# What squares of pair operators can't prove: one B–H σ bond and one B–N π bond of iminoborane with its B–H3 bond stretched to 1.35 Å

Iminoborane (BH₂N, SMILES B=N), with its B–H3 bond stretched from 1.14 to 1.35 Å. Bond lengths in Å: B–N 1.24. We keep 4 electrons in 4 localized RHF/6-31G orbitals, and freeze the other 10. Filled in the mean field: 1 = σ(B–H3), 2 = π(B–N). Empty: 3 = π*(B–N), 4 = σ*(B–H3).

H = Σ h_pq E_pq + ½ Σ (pq|rs) (E_pq E_rs − δ_qr E_ps), where E_pq = a†_p↑ a_q↑ + a†_p↓ a_q↓. It is defined by these rounded integrals, in units of 5 millihartree, with h_pq = h_qp and (pq|rs) = (qp|rs) = (rs|pq). Any others are zero.
h11 = −337, h22 = −300, h33 = −241, h44 = −208, h14 = −16, h23 = −4
(11|11) = 115, (11|22) = 54, (11|33) = 74, (11|44) = 116, (22|22) = 108, (22|33) = 89, (22|44) = 56, (33|33) = 93, (33|44) = 75, (44|44) = 124
(12|12) = 2, (13|13) = 7, (14|14) = 30, (23|23) = 23, (24|24) = 1, (34|34) = 5
(11|14) = −6, (11|23) = 14, (22|14) = 11, (22|23) = −21, (33|14) = 16, (33|23) = −1, (44|14) = −11, (44|23) = 14
(12|13) = 3, (12|24) = 1, (12|34) = 3, (13|24) = 3, (13|34) = 6, (14|23) = 4, (24|34) = 2

Proved bounds are rounded outwards, and gaps and percentages come from the printed numbers. Means, estimates and other approximate numbers below are rounded one at a time, so a list of them can miss its exact total in the last digit, and one that shows as zero may just be small.

A lower bound L on the lowest energy E of 4 electrons is proved by writing H − L as a sum of squares |A|² = A†A, plus terms that vanish for 4 electrons. Suppose that each A is a linear combination of annihilators and products of two annihilators, or is the adjoint of one. These are the D and Q conditions on the two-electron density matrix. How high can L be? It can't exceed the mean of H under any linear rule for taking means that gives 1 the mean 1, those vanishing terms the mean 0, and each such square a nonnegative mean, even if no state has those means. The aim is to build such a rule by hand, with as low an energy as possible, and then to find a square of another type that rules it out.

## How pairs couple

The mean-field determinant Φ = |2200⟩ has the energy −2·337 − 2·300 + 115 + 108 + 4·54 − 2·2 = −839. Let P_pp = a_p↓ a_p↑ and P_pq = a_q↓ a_p↑ + a_p↓ a_q↑ remove singlet pairs, and let R_pq = (√2 a_q↑ a_p↑, a_q↓ a_p↑ + a_q↑ a_p↓, √2 a_q↓ a_p↓) remove a triplet pair. Write P12 for P_pq with p = 1 and q = 2, and so on. Each of these operators with p ≠ q is √2 times a normalized one.

H moves a normalized pair from the filled orbitals i, j to the empty orbitals a, b with the amplitude (ia|jb) + (ib|ja) for a singlet and (ia|jb) − (ib|ja) for a triplet, except that each doubly occupied orbital brings a factor 1/√2. Where that factor occurs once, we use 0.7, which keeps the numbers rational and just shrinks that excitation by 1%.

| singlet from | to 33 | to 34 | to 44 |
| --- | --- | --- | --- |
| 11 | 7 | 0 | 30 |
| 12 | 0 | 7 | 0 |
| 22 | 23 | 0 | 1 |

| triplet from | to 34 |
| --- | --- |
| 12 | −1 |

## A density matrix that no state has

In a real state, each excitation with the amplitude t has to be paid for with a probability t² of being excited. But pair operators can't tell whether several excitations share the same probability. Choose some filled orbitals and as many empty ones, and let Ω be Φ with all the electrons of the first moved into the second. Match the pairs in the first set one-to-one with those in the second, singlets with singlets and triplets with triplets, and let χ be the sum of those pair excitations of Φ, each with the sign that lowers the energy. Then take means with
ρ = (|Φ⟩⟨Φ| + t |χ⟩⟨Φ| + t |Φ⟩⟨χ| + t² |Ω⟩⟨Ω|)/(1 + t²).
With two or more orbitals in each set, this isn't a positive operator. But if A removes two electrons, with the vectors of coefficients x on the chosen filled pairs and y on the chosen empty ones, then |AΦ| ≥ |x|, |AΩ| ≥ |y| and |⟨Aχ|AΦ⟩| ≤ |x||y|. So the mean of |A|² is at least (|x| − t|y|)²/(1 + t²) ≥ 0. The same holds if A adds two, with x and y exchanged, and operators that add or remove one electron don't see χ at all. With v = −⟨χ|H|Φ⟩, which is the sum of the sizes of the matched amplitudes with each triplet counted three times, and Δ for the energy of Ω above Φ, the mean of H lies (2tv − t²Δ)/(1 + t²) below that in Φ. The best t makes this √(Δ²/4 + v²) − Δ/2. Of the choices that empty just one orbital, the table has only the main ones.

| emptied | filled | v for the best matching | Δ | lowering |
| --- | --- | --- | --- | --- |
| 1 | 4 | 30 | 277 | 3.21 |
| 2 | 3 | 23 | 173 | 3.01 |
| 12 | 34 | 30 + 7 + 23 + 3·1 = 63 | 448 | 8.69 |

The best choice has Ω = |0022⟩ and
χ = (−P44†P11 − 0.5 P34†P12 − P33†P22 + 0.5 R34†·R12) Φ.
The best t is the unrounded lowering divided by v, so take t = 0.14. The mean of H is then −839 − 8.8592/1.0196 ≤ −847.68, and no proof from these squares can give a higher L.

For comparison, diagonalizing gives E ≈ −845.80, and solving the semidefinite program shows that the best such proof gives L ≈ −850.87 (both computed, not proved). So the true correlation energy is about 6.80, these squares allow 11.87, and ρ accounts for 37% of the difference.

## Looking for a square that it makes negative

The flaw in ρ is that one rare event, Ω, supports many excitations at once. An operator that undoes one electron's excitation can see that, because it meets every pair excitation that this electron is part of. So try squares of A + Σ c B, where A is E_ia, or the spin vector S_ia = ½ a_i† σ a_a with σ the Pauli matrices, and each B is an excitation E_bj or S_bj. Here i and j are among the orbitals that Ω empties, and a and b among those that it fills. Leaving out the factor 1/(1 + t²), the mean of |E_ia|² is 2t², from Ω, that of |E_bj|² is 2, from Φ, and that of E_ia†E_bj is t m, where m = ⟨χ|E_ai E_bj|Φ⟩. Different B have no cross terms. The best coefficients are therefore c = −t m/2, and leave (2 − Σ m²/2) t². For spin vectors, with m = ⟨χ|S_ai·S_bj|Φ⟩, each 2 becomes 1.5.

| A | m | lowest mean, divided by t² |
| --- | --- | --- |
| E14 | −2 with E41, −4 with E32 | −8.00 |
| E23 | −4 with E41, −2 with E32 | −8.00 |

The lowest mean is exactly zero for the other choices of A, which are E13, E24, S13, S14, S23 and S24.

So ρ fails the G condition. Take the square |E14 + 0.14 E41 + 0.28 E32|². Its values in Φ, between Φ and χ, and in Ω are 0.196, −1.4 and 2, so its mean is
(0.196 − 2.8 t + 2 t²)/(1 + t²) ≈ −0.15.
A square can't have a negative mean in any state, so no state, pure or mixed, has the one- and two-electron density matrices of ρ.

## What such squares add to the proof

A square can raise L only if it is negative under every rule that reaches L, and it stays useful in a tight proof only if it is nearly zero in the true ground state. These can pull apart, so beside each of the most negative ones, up to five in all, try the same operators with the coefficients that make it smallest in the ground state. The last column is the rise in the best L when that one square is allowed too (computed, not proved).

| operator to square | mean with ρ | mean in the ground state | rise in L |
| --- | --- | --- | --- |
| E14 + 0.14 E41 + 0.28 E32 | −0.154 | 0.140 | 0.00 |
| E14 + 0.11 E41 + 0.02 E32 | −0.019 | 0.000 | 2.03 |
| E23 + 0.28 E41 + 0.14 E32 | −0.154 | 0.142 | 0.00 |
| E23 + 0.02 E41 + 0.14 E32 | −0.021 | 0.003 | 0.78 |

## Result

It is proved that squares of pair operators alone can't give a bound above −847.68 for this Hamiltonian, which is about 9.4 millihartree below the computed E. With all the squares in the last table they would give about −848.57, and with every square of a one-electron operator (the full G condition) about −846.18.

# The same method for one B–H σ bond and one B–N π bond of iminoborane with its B–H3 bond stretched to 1.95 Å

Iminoborane (BH₂N, SMILES B=N), with its B–H3 bond stretched from 1.14 to 1.95 Å. Bond lengths in Å: B–N 1.24. We keep 4 electrons in 4 localized RHF/6-31G orbitals, and freeze the other 10. Filled in the mean field: 1 = σ(B–H3), 2 = π(B–N). Empty: 3 = π*(B–N), 4 = σ*(B–H3).

H = Σ h_pq E_pq + ½ Σ (pq|rs) (E_pq E_rs − δ_qr E_ps), where E_pq = a†_p↑ a_q↑ + a†_p↓ a_q↓. It is defined by these rounded integrals, in units of 5 millihartree, with h_pq = h_qp and (pq|rs) = (qp|rs) = (rs|pq). Any others are zero.
h11 = −280, h22 = −291, h33 = −225, h44 = −230, h14 = −22
(11|11) = 94, (11|22) = 49, (11|33) = 64, (11|44) = 96, (22|22) = 108, (22|33) = 89, (22|44) = 51, (33|33) = 93, (33|44) = 67, (44|44) = 106
(12|12) = 1, (13|13) = 6, (14|14) = 31, (23|23) = 23, (24|24) = 1, (34|34) = 6
(11|14) = −4, (11|23) = 12, (22|14) = 14, (22|23) = −21, (33|14) = 19, (33|23) = −1, (44|14) = −7, (44|23) = 12
(12|13) = 3, (12|24) = 1, (12|34) = 3, (13|24) = 2, (13|34) = 6, (14|23) = 5, (24|34) = 3

A lower bound L on the lowest energy E of 4 electrons is proved by writing H − L as a sum of squares |A|² = A†A, plus terms that vanish for 4 electrons. Suppose that each A is a linear combination of annihilators and products of two annihilators, or is the adjoint of one.

## How pairs couple

The mean-field determinant Φ = |2200⟩ has the energy −2·280 − 2·291 + 94 + 108 + 4·49 − 2·1 = −746.

| singlet from | to 33 | to 34 | to 44 |
| --- | --- | --- | --- |
| 11 | 6 | 0 | 31 |
| 12 | 0 | 7 | 0 |
| 22 | 23 | 0 | 1 |

| triplet from | to 34 |
| --- | --- |
| 12 | −3 |

## A density matrix that no state has

Of the choices that empty just one orbital, the table has only the main ones.

| emptied | filled | v for the best matching | Δ | lowering |
| --- | --- | --- | --- | --- |
| 1 | 4 | 31 | 120 | 7.54 |
| 2 | 3 | 23 | 167 | 3.11 |
| 12 | 34 | 31 + 7 + 23 + 3·3 = 70 | 291 | 15.96 |

The best choice has Ω = |0022⟩ and
χ = (−P44†P11 − 0.5 P34†P12 − P33†P22 + 0.5 R34†·R12) Φ.
The best t is the unrounded lowering divided by v, so take t = 0.23. The mean of H is then −746 − 16.8061/1.0529 ≤ −761.96, and no proof from these squares can give a higher L.

For comparison, diagonalizing gives E ≈ −757.42, and solving the semidefinite program shows that the best such proof gives L ≈ −763.59 (both computed, not proved). So the true correlation energy is about 11.42, these squares allow 17.59, and ρ accounts for 74% of the difference.

## Looking for a square that it makes negative

| A | m | lowest mean, divided by t² |
| --- | --- | --- |
| E14 | −2 with E41, −4 with E32 | −8.00 |
| E23 | −4 with E41, −2 with E32 | −8.00 |

The lowest mean is exactly zero for the other choices of A, which are E13, E24, S13, S14, S23 and S24.

So ρ fails the G condition. Take the square |E14 + 0.23 E41 + 0.46 E32|². Its values in Φ, between Φ and χ, and in Ω are 0.529, −2.3 and 2, so its mean is
(0.529 − 4.6 t + 2 t²)/(1 + t²) ≈ −0.40.
A square can't have a negative mean in any state, so no state, pure or mixed, has the one- and two-electron density matrices of ρ.

## What such squares add to the proof

The last column is the rise in the best L when that one square is allowed too (computed, not proved).

| operator to square | mean with ρ | mean in the ground state | rise in L |
| --- | --- | --- | --- |
| E14 + 0.23 E41 + 0.46 E32 | −0.402 | 0.367 | 0.41 |
| E14 + 0.24 E41 + 0.03 E32 | −0.051 | 0.002 | 1.99 |
| E23 + 0.46 E41 + 0.23 E32 | −0.402 | 0.369 | 0.34 |
| E23 + 0.03 E41 + 0.14 E32 | −0.035 | 0.005 | 0.58 |

## Result

It is proved that squares of pair operators alone can't give a bound above −761.96 for this Hamiltonian, which is about 23 millihartree below the computed E. With all the squares in the last table they would give about −760.83, and with every square of a one-electron operator (the full G condition) about −757.92.

# The same method for one B–H σ bond and one B–N π bond of iminoborane with its B–H3 bond stretched to 2.90 Å

Iminoborane (BH₂N, SMILES B=N), with its B–H3 bond stretched from 1.14 to 2.90 Å. Bond lengths in Å: B–N 1.24. We keep 4 electrons in 4 localized RHF/6-31G orbitals, and freeze the other 10. Filled in the mean field: 1 = σ(B–H3), 2 = π(B–N). Empty: 3 = π*(B–N), 4 = σ*(B–H3).

H = Σ h_pq E_pq + ½ Σ (pq|rs) (E_pq E_rs − δ_qr E_ps), where E_pq = a†_p↑ a_q↑ + a†_p↓ a_q↓. It is defined by these rounded integrals, in units of 5 millihartree, with h_pq = h_qp and (pq|rs) = (qp|rs) = (rs|pq). Any others are zero.
h11 = −233, h22 = −282, h33 = −211, h44 = −223, h14 = −29, h23 = 4
(11|11) = 77, (11|22) = 43, (11|33) = 56, (11|44) = 81, (22|22) = 108, (22|33) = 90, (22|44) = 46, (33|33) = 93, (33|44) = 60, (44|44) = 88
(12|12) = 1, (13|13) = 5, (14|14) = 35, (23|23) = 24, (24|24) = 1, (34|34) = 6
(11|14) = −4, (11|23) = 10, (22|14) = 17, (22|23) = −20, (33|14) = 24, (33|23) = −1, (44|14) = −6, (44|23) = 10
(12|13) = 2, (12|24) = 1, (12|34) = 2, (13|24) = 2, (13|34) = 5, (14|23) = 6, (24|34) = 2

A lower bound L on the lowest energy E of 4 electrons is proved by writing H − L as a sum of squares |A|² = A†A, plus terms that vanish for 4 electrons. Suppose that each A is a linear combination of annihilators and products of two annihilators, or is the adjoint of one.

## How pairs couple

The mean-field determinant Φ = |2200⟩ has the energy −2·233 − 2·282 + 77 + 108 + 4·43 − 2·1 = −675.

| singlet from | to 33 | to 34 | to 44 |
| --- | --- | --- | --- |
| 11 | 5 | 0 | 35 |
| 12 | 0 | 8 | 0 |
| 22 | 24 | 0 | 1 |

| triplet from | to 34 |
| --- | --- |
| 12 | −4 |

## A density matrix that no state has

Of the choices that empty just one orbital, the table has only the main ones.

| emptied | filled | v for the best matching | Δ | lowering |
| --- | --- | --- | --- | --- |
| 1 | 4 | 35 | 43 | 19.58 |
| 12 | 34 | 35 + 8 + 24 + 3·4 = 79 | 216 | 25.81 |

The best choice has Ω = |0022⟩ and
χ = (−P44†P11 − 0.5 P34†P12 − P33†P22 + 0.5 R34†·R12) Φ.
The best t is the unrounded lowering divided by v, so take t = 0.33. The mean of H is then −675 − 28.6176/1.1089 ≤ −700.80, and no proof from these squares can give a higher L.

For comparison, diagonalizing gives E ≈ −698.40, and solving the semidefinite program shows that the best such proof gives L ≈ −706.03 (both computed, not proved). So the true correlation energy is about 23.40, these squares allow 31.03, and ρ accounts for 31% of the difference.

## Looking for a square that it makes negative

| A | m | lowest mean, divided by t² |
| --- | --- | --- |
| E14 | −2 with E41, −4 with E32 | −8.00 |
| E23 | −4 with E41, −2 with E32 | −8.00 |

The lowest mean is exactly zero for the other choices of A, which are E13, E24, S13, S14, S23 and S24.

So ρ fails the G condition. Take the square |E14 + 0.33 E41 + 0.66 E32|². Its values in Φ, between Φ and χ, and in Ω are 1.089, −3.3 and 2, so its mean is
(1.089 − 6.6 t + 2 t²)/(1 + t²) ≈ −0.79.
A square can't have a negative mean in any state, so no state, pure or mixed, has the one- and two-electron density matrices of ρ.

## What such squares add to the proof

The last column is the rise in the best L when that one square is allowed too (computed, not proved).

| operator to square | mean with ρ | mean in the ground state | rise in L |
| --- | --- | --- | --- |
| E14 + 0.33 E41 + 0.66 E32 | −0.786 | 0.892 | 0.38 |
| E14 + 0.56 E41 + 0.01 E32 | 0.072 | 0.002 | 0.00 |
| E23 + 0.66 E41 + 0.33 E32 | −0.786 | 0.694 | 1.10 |
| E23 + 0.02 E41 + 0.14 E32 | 0.018 | 0.001 | 0.00 |

## Result

It is proved that squares of pair operators alone can't give a bound above −700.80 for this Hamiltonian, which is about 12 millihartree below the computed E. With all the squares in the last table they would give about −704.91, and with every square of a one-electron operator (the full G condition) about −698.85.

# The same method for three C–H σ bonds of the molecule CN1N2CC12C

The molecule C₄H₈N₂ (SMILES CN1N2CC12C, with its heavy atoms numbered from the left). Bond lengths in Å: C6–H12, C6–H13, C6–H14 1.09. We keep 6 electrons in 6 localized RHF/6-31G* orbitals, and freeze the other 40. Filled in the mean field: 1 = σ(C6–H12), 2 = σ(C6–H13), 3 = σ(C6–H14). Empty: 4 = σ*(C6–H13), 5 = σ*(C6–H12), 6 = σ*(C6–H14). Only the repulsion integrals that round to at least 20 millihartree in size are kept, and the mean field of the others is included in h.

H = Σ h_pq E_pq + ½ Σ (pq|rs) (E_pq E_rs − δ_qr E_ps), where E_pq = a†_p↑ a_q↑ + a†_p↓ a_q↓. It is defined by these rounded integrals, in units of 10 millihartree, with h_pq = h_qp and (pq|rs) = (qp|rs) = (rs|pq). Any others are zero.
h11 = −296, h22 = −296, h33 = −296, h44 = −211, h55 = −211, h66 = −210, h12 = −14, h13 = −14, h14 = −5, h15 = −35, h16 = −5, h23 = −14, h24 = −35, h25 = −5, h26 = −5, h34 = −5, h35 = −5, h36 = −34, h45 = 4, h46 = 4, h56 = 4
(11|11) = 69, (11|22) = 41, (11|33) = 41, (11|44) = 42, (11|55) = 63, (11|66) = 42, (22|22) = 69, (22|33) = 41, (22|44) = 63, (22|55) = 42, (22|66) = 42, (33|33) = 69, (33|44) = 42, (33|55) = 42, (33|66) = 64, (44|44) = 63, (44|55) = 42, (44|66) = 42, (55|55) = 64, (55|66) = 42, (66|66) = 64
(12|12) = 2, (13|13) = 2, (14|14) = 2, (15|15) = 16, (16|16) = 2, (23|23) = 2, (24|24) = 16, (25|25) = 2, (26|26) = 2, (34|34) = 2, (35|35) = 2, (36|36) = 16, (45|45) = 2, (46|46) = 2, (56|56) = 2
(11|12) = 2, (11|13) = 2, (11|24) = 9, (11|25) = 3, (11|35) = 3, (11|36) = 9, (11|46) = −2, (22|12) = 2, (22|14) = 3, (22|15) = 9, (22|23) = 2, (22|34) = 3, (22|36) = 9, (22|56) = −2, (33|13) = 2, (33|15) = 9, (33|16) = 3, (33|23) = 2, (33|24) = 9, (33|26) = 3, (33|45) = −2, (44|14) = 2, (44|15) = 10, (44|34) = 2, (44|36) = 10, (44|56) = −2, (55|24) = 10, (55|25) = 2, (55|35) = 2, (55|36) = 10, (55|46) = −2, (66|15) = 10, (66|16) = 2, (66|24) = 10, (66|26) = 2, (66|45) = −2
(12|14) = 2, (12|25) = 2, (13|16) = 2, (13|35) = 2, (14|45) = 2, (15|24) = 4, (15|36) = 4, (16|56) = 2, (23|26) = 2, (23|34) = 2, (24|36) = 4, (25|45) = 2, (26|46) = 2, (34|46) = 2, (35|56) = 2

A lower bound L on the lowest energy E of 6 electrons is proved by writing H − L as a sum of squares |A|² = A†A, plus terms that vanish for 6 electrons. Suppose that each A is a linear combination of annihilators and products of two annihilators, or is the adjoint of one.

## How pairs couple

The mean-field determinant Φ = |222000⟩ has the energy −2·296 − 2·296 − 2·296 + 69 + 69 + 69 + 4·41 + 4·41 + 4·41 − 2·2 − 2·2 − 2·2 = −1089.

| singlet from | to 44 | to 45 | to 46 | to 55 | to 56 | to 66 |
| --- | --- | --- | --- | --- | --- | --- |
| 11 | 2 | 0 | 0 | 16 | 0 | 2 |
| 12 | 0 | 4 | 0 | 0 | 0 | 0 |
| 13 | 0 | 0 | 0 | 0 | 4 | 0 |
| 22 | 16 | 0 | 0 | 2 | 0 | 2 |
| 23 | 0 | 0 | 4 | 0 | 0 | 0 |
| 33 | 2 | 0 | 0 | 2 | 0 | 16 |

| triplet from | to 45 | to 46 | to 56 |
| --- | --- | --- | --- |
| 12 | −4 | 0 | 0 |
| 13 | 0 | 0 | 4 |
| 23 | 0 | 4 | 0 |

## A density matrix that no state has

Of the choices that empty just one orbital, the table has only the main ones.

| emptied | filled | v for the best matching | Δ | lowering |
| --- | --- | --- | --- | --- |
| 1 | 5 | 16 | 173 | 1.47 |
| 2 | 4 | 16 | 172 | 1.48 |
| 3 | 6 | 16 | 175 | 1.45 |
| 12 | 45 | 16 + 4 + 16 + 3·4 = 48 | 341 | 6.63 |
| 12 | 46 | 2 + 16 = 18 | 403 | 0.80 |
| 12 | 56 | 16 + 2 = 18 | 404 | 0.80 |
| 13 | 45 | 16 + 2 = 18 | 397 | 0.81 |
| 13 | 46 | 2 + 16 = 18 | 399 | 0.81 |
| 13 | 56 | 16 + 4 + 16 + 3·4 = 48 | 344 | 6.57 |
| 23 | 45 | 16 + 2 = 18 | 397 | 0.81 |
| 23 | 46 | 16 + 4 + 16 + 3·4 = 48 | 343 | 6.59 |
| 23 | 56 | 2 + 16 = 18 | 400 | 0.81 |
| 123 | 456 | 16 + 4 + 4 + 16 + 4 + 16 + 3·4 + 3·4 + 3·4 = 96 | 508 | 17.54 |

The best choice has Ω = |000222⟩ and
χ = (−P55†P11 − 0.5 P45†P12 − 0.5 P56†P13 − P44†P22 − 0.5 P46†P23 − P66†P33 + 0.5 R45†·R12 − 0.5 R56†·R13 − 0.5 R46†·R23) Φ.
The best t is the unrounded lowering divided by v, so take t = 0.18. The mean of H is then −1089 − 18.1008/1.0324 ≤ −1106.53, and no proof from these squares can give a higher L.

For comparison, diagonalizing gives E ≈ −1094.57, and solving the semidefinite program shows that the best such proof gives L ≈ −1107.79 (both computed, not proved). So the true correlation energy is about 5.57, these squares allow 18.79, and ρ accounts for 90% of the difference.

## Looking for a square that it makes negative

| A | m | lowest mean, divided by t² |
| --- | --- | --- |
| E15 | −2 with E51, −4 with E42, −4 with E63 | −16.00 |
| E24 | −4 with E51, −2 with E42, −4 with E63 | −16.00 |
| E36 | −4 with E51, −4 with E42, −2 with E63 | −16.00 |

The lowest mean is exactly zero for the other choices of A, which are E14, E16, E25, E26, E34, E35, S14, S15, S16, S24, S25, S26, S34, S35 and S36.

So ρ fails the G condition. Take the square |E15 + 0.18 E51 + 0.36 E42 + 0.36 E63|². Its values in Φ, between Φ and χ, and in Ω are 0.5832, −3.24 and 2, so its mean is
(0.5832 − 6.48 t + 2 t²)/(1 + t²) ≈ −0.50.
A square can't have a negative mean in any state, so no state, pure or mixed, has the one- and two-electron density matrices of ρ.

## What such squares add to the proof

The last column is the rise in the best L when that one square is allowed too (computed, not proved).

| operator to square | mean with ρ | mean in the ground state | rise in L |
| --- | --- | --- | --- |
| E15 + 0.18 E51 + 0.36 E42 + 0.36 E63 | −0.502 | 0.456 | 1.65 |
| E15 + 0.09 E51 + 0.03 E42 + 0.03 E63 | −0.065 | 0.003 | 1.97 |
| E24 + 0.36 E51 + 0.18 E42 + 0.36 E63 | −0.502 | 0.456 | 1.63 |
| E24 + 0.03 E51 + 0.09 E42 + 0.03 E63 | −0.065 | 0.003 | 1.99 |
| E36 + 0.36 E51 + 0.36 E42 + 0.18 E63 | −0.502 | 0.455 | 1.66 |
| E36 + 0.03 E51 + 0.03 E42 + 0.09 E63 | −0.065 | 0.001 | 2.35 |

## Result

It is proved that squares of pair operators alone can't give a bound above −1106.53 for this Hamiltonian, which is about 120 millihartree below the computed E. With all the squares in the last table they would give about −1100.62, and with every square of a one-electron operator (the full G condition) about −1094.79.